Ten quantum particles joined as a tree with three leaves: bounds from springs

Ten distinguishable particles of mass 1 move in the one-dimensional continuum at zero total momentum. They are bonded along 1–2, 1–3, 2–6, 2–10, 3–4, 4–5, 6–7, 7–8, 8–9, and H = Σpᵢ²/2mᵢ + Σ_bonds v(r), with ħ = 1. Bound the ground-state energy E for v = ln r and v = r.

Bounds are rounded outwards (lower ones down, upper ones up), and the constants in their formulas in the safe direction. Percentages come from the printed numbers.

If the kinetic energy is at least Σap², with each p conjugate to its bond, then E is at least the sum of the lowest levels e(a) of ap² + v. The naive split divides each particle's 1/2m equally among its bonds. Any springs kr²/2 on the bonds give a split that wastes nothing: if their ground state has ⟨r²⟩ = (1/2)D on a bond, then a = kD²/2 and p = Σₗ⟨rₗ·r⟩pₗ/⟨r²⟩ (optimized Hall–Post). In the tables D, a and e are rounded down in turn, and sums count each bond of a row. For k = 1 the normal modes' z = ω² solve (z − 1)²(z − 2)(z³ − 6z² + 9z − 1)(z³ − 8z² + 17z − 5) = 0, and are 0.121, 0.349, 1, 1, 2, 2.35, 3.27, 3.53, 4.38, so Σω = ΣD ≈ 11.67.
bonds | naive a | D | a
1–2, 2–6 | 1/4 + 1/6 = 5/12 | 1.24133 | 0.77045
1–3, 6–7 | 1/4 + 1/4 = 1/2 | 1.27820 | 0.81689
2–10 | 1/6 + 1/2 = 2/3 | 1.32474 | 0.87746
3–4, 7–8 | 1/4 + 1/4 = 1/2 | 1.29270 | 0.83553
4–5, 8–9 | 1/4 + 1/2 = 3/4 | 1.35800 | 0.92208

For v = ln r, scaling gives e(a) ≥ −0.529838 + (ln a)/2. The best springs obey k ∝ 1/D, solved by iteration (0.1 s) and rounded.
bond | naive e | e at k = 1 | tuned k | D | a | e
1–2 (×2) | −0.9676 | −0.6603 | 1 | 1.2463 | 0.7766 | −0.6563
1–3 (×2) | −0.8765 | −0.6310 | 0.95 | 1.3103 | 0.8155 | −0.6319
2–10 | −0.7326 | −0.5952 | 0.89 | 1.3988 | 0.8707 | −0.5991
3–4 (×2) | −0.8765 | −0.6197 | 0.93 | 1.3420 | 0.8374 | −0.6186
4–5 (×2) | −0.6737 | −0.5704 | 0.85 | 1.4696 | 0.9178 | −0.5728
Summing over bonds gives E ≥ −7.5212 (naive), −5.5580 (k = 1) and −5.5583 (tuned k). Parabolas α + 2.57 kr²/2 that touch v lie above it, so envelope theory gives Σα + (1/2)Σω ≤ −8.4029 + 5.6109 × √2.57, and E ≤ 0.5921. A Gaussian with variances sD has ⟨H⟩ ≤ 1.4028/s + 4.5 ln s − 4.3791, so E ≤ −5.1243 at s = 0.312. Write it as exp(−ρ²/4s). Any function of this hyperradius ρ sees at most −0.62347∇² + 9 ln ρ − 13.748 in 9 dimensions, the operator that reproduces those terms, so E ≤ −5.2042. On a tree, a product of two-body ground states has no cross terms, so E ≤ 9 e(1) ≤ −4.7685, as e(1) ≤ −0.529837.
Thus −5.5580 ≤ E ≤ −5.2042. Relative to ⟨T⟩ = 4.5, the three splits fall short by 51%, 7.9% and 7.9%, and the envelope misses by 129%. After rounding, tuning the springs gains nothing.

For v = r, scaling gives e(a) ≥ 1.01879 a^(1/3). The best springs obey k ∝ 1/√D, solved by iteration (0.09 s) and rounded.
bond | naive e | e at k = 1 | tuned k | D | a | e
1–2 (×2) | 0.7609 | 0.93396 | 1 | 1.24321 | 0.77278 | 0.93491
1–3 (×2) | 0.8086 | 0.95237 | 0.98 | 1.29082 | 0.81644 | 0.95219
2–10 | 0.8899 | 0.97534 | 0.96 | 1.35027 | 0.87514 | 0.97448
3–4 (×2) | 0.8086 | 0.95955 | 0.97 | 1.31294 | 0.83604 | 0.95975
4–5 (×2) | 0.9256 | 0.99160 | 0.94 | 1.39956 | 0.92062 | 0.99108
Summing over bonds gives E ≥ 7.4973 (naive), 8.65030 (k = 1) and 8.65034 (tuned k). Parabolas α + 1.38 kr²/2 that touch v lie above it, so envelope theory gives Σα + (1/2)Σω ≤ 3.3595 + 5.7456 × √1.38, and E ≤ 10.1091. A Gaussian with variances sD has ⟨H⟩ ≤ 1.4364/s + 8.2358 √s, so E ≤ 8.6963 at s = 0.496. Functions of its hyperradius see at most −0.63840∇² + 2.8225 ρ in 9 dimensions, so E ≤ 8.6861. On a tree, a product of two-body ground states has no cross terms, so E ≤ 9 e(1) ≤ 9.1692, as e(1) ≤ 1.0188.
Thus 8.65034 ≤ E ≤ 8.6861. Relative to the best upper bound, the three splits fall short by 14%, 0.41% and 0.41%, and the envelope misses by 16%. Tuning the springs closes under 1% of the gap left at k = 1.